The order of the low levels of two electrons on charges 5/2 and 3/4 at R = 0.8 bohr

Two electrons move in the continuum around fixed point charges: X(1) and X(2) are a distance R apart, where R = 0.8. In atomic units Ĥ = h₁ + h₂ + 1/r₁₂, with h = −∇²/2 − (5/2)/r_X(1) − (3/4)/r_X(2). Energies omit the Coulomb energy among the centres, (15/8)/0.8 ≈ 2.344. The point group is C∞v, of whose rotations about the z axis only multiples of 45° are used to sort the states. Levels are numbered 1¹Σ⁺, 2¹Σ⁺, … in each sector. How much of their order can be proved?

Bounds are rounded outwards (lower ones down, upper ones up). Gaps come from the printed numbers.

The states of h below −0.28 are counted by the eigenvalues above 1 of its Birman–Schwinger kernel. Expanding that in 1300 Sturmians, with a bound on the rest, shows that eigenvalue number 31 is at most 0.886, so there are only 30: 10×σ + 6×π + 3×δ + φ. Gaussian orbitals |i⟩ approximate those, and 5×σ + 3×π + δ more allow for correlation. Bounds on their residuals prove h ≥ Σ eᵢ|i⟩⟨i| − 0.28(1 − P), where P projects on all 43. These are the main ones used below, with their radius about the centre of charge, their mean inverse distance from each kind of centre (which shows where they sit) and their e:

orbital | √⟨r²⟩ | ⟨1/r_X(1)⟩ | ⟨1/r_X(2)⟩ | e
1σ | 0.674 | 2.53 | 1.31 | −4.056
2σ | 1.56 | 0.90 | 1.11 | −1.466
1π | 1.79 | 0.75 | 0.68 | −1.247
3σ | 2.27 | 0.70 | 0.52 | −1.145
4σ | 3.9 | 0.38 | 0.43 | −0.624

Without repulsion a configuration has its bare energy, the sum of its e. A state with an electron outside P is only known to lie above −4.056 − 0.28 = −4.336, a ceiling on every bound from these orbitals. Bazley's projection restores part of the repulsion: by Cauchy–Schwarz, 1/r₁₂ is at least the operator that is (Q r₁₂ Q)⁻¹ on a set Q of configurations and 0 elsewhere, so that replacement lowers every level. Here Q holds all 1849 products, and the true Ĥ in the same space gives upper bounds (21 s). Each gap is relative to the level's distance below the one-electron ion at −4.056.

level | leading configuration (uncertified) | its bare energy | lower | upper | gap
1¹Σ⁺ | (1σ)² 96% | −4.056 − 4.056 = −8.112 | −6.715 | −6.642 | 2.8%
1³Σ⁺ | 1σ 2σ 91% | −4.056 − 1.466 = −5.522 | −4.870 | −4.863 | 0.87%
2¹Σ⁺ | 1σ 2σ 81% | −4.056 − 1.466 = −5.522 | −4.766 | −4.744 | 3.2%
1³Π | 1σ 1π 91% | −4.056 − 1.247 = −5.303 | −4.710 | −4.704 | 0.93%
2³Σ⁺ | 1σ 3σ 90% | −4.056 − 1.145 = −5.201 | −4.705 | −4.700 | 0.78%
1¹Π | 1σ 1π 83% | −4.056 − 1.247 = −5.303 | −4.663 | −4.652 | 1.8%
3¹Σ⁺ | 1σ 3σ 81% | −4.056 − 1.145 = −5.201 | −4.652 | −4.638 | 2.4%
3³Σ⁺ | 1σ 4σ 72% | −4.056 − 0.624 = −4.680 | −4.384 | −4.378 | 1.9%
4¹Σ⁺ | 1σ 4σ 54% | −4.056 − 0.624 = −4.680 | −4.361 | −4.350 | 3.7%

The same calculation puts every other level at −4.345 or above, so exactly 4·1 + 1·2 + 3·3 + 1·6 = 21 states lie lower, counting each level's spin and spatial degeneracy. The proved order is 1¹Σ⁺ < 1³Σ⁺ < 2¹Σ⁺ < {1³Π, 2³Σ⁺} < {1¹Π, 3¹Σ⁺} < 3³Σ⁺ < 4¹Σ⁺, with overlapping enclosures in braces. Repulsion puts 2³Σ⁺ below 1¹Π, although 1σ 3σ starts 0.102 above 1σ 1π.

Separate Temple–Lehmann bounds with correlated Gaussians narrow 1¹Σ⁺ to [−6.64761419, −6.64761132], 1³Σ⁺ to [−4.864706, −4.864472] and 1³Π to [−4.705222, −4.705089]. That sharpens the order to 1¹Σ⁺ < 1³Σ⁺ < 2¹Σ⁺ < 1³Π < 2³Σ⁺ < {1¹Π, 3¹Σ⁺} < 3³Σ⁺ < 4¹Σ⁺.

Where one configuration makes up at least half of both a triplet and a singlet of the same symmetry, the best of these enclosures test Hund's rule. The means are those of the pure configuration in each spin:

configuration | levels | ⟨r₁₂⟩ | ⟨1/r₁₂⟩ | singlet − triplet | lower level
1σ 2σ | 1³Σ⁺, 2¹Σ⁺ | 1.67, 1.49 | 0.716, 0.929 | [0.098472, 0.120706] | triplet
1σ 1π | 1³Π, 1¹Π | 1.82, 1.69 | 0.660, 0.783 | [0.042089, 0.053222] | triplet
1σ 3σ | 2³Σ⁺, 3¹Σ⁺ | 2.18, 2.14 | 0.539, 0.658 | [0.048, 0.067] | triplet
1σ 4σ | 3³Σ⁺, 4¹Σ⁺ | 3.73, 3.71 | 0.339, 0.381 | [0.017, 0.034] | triplet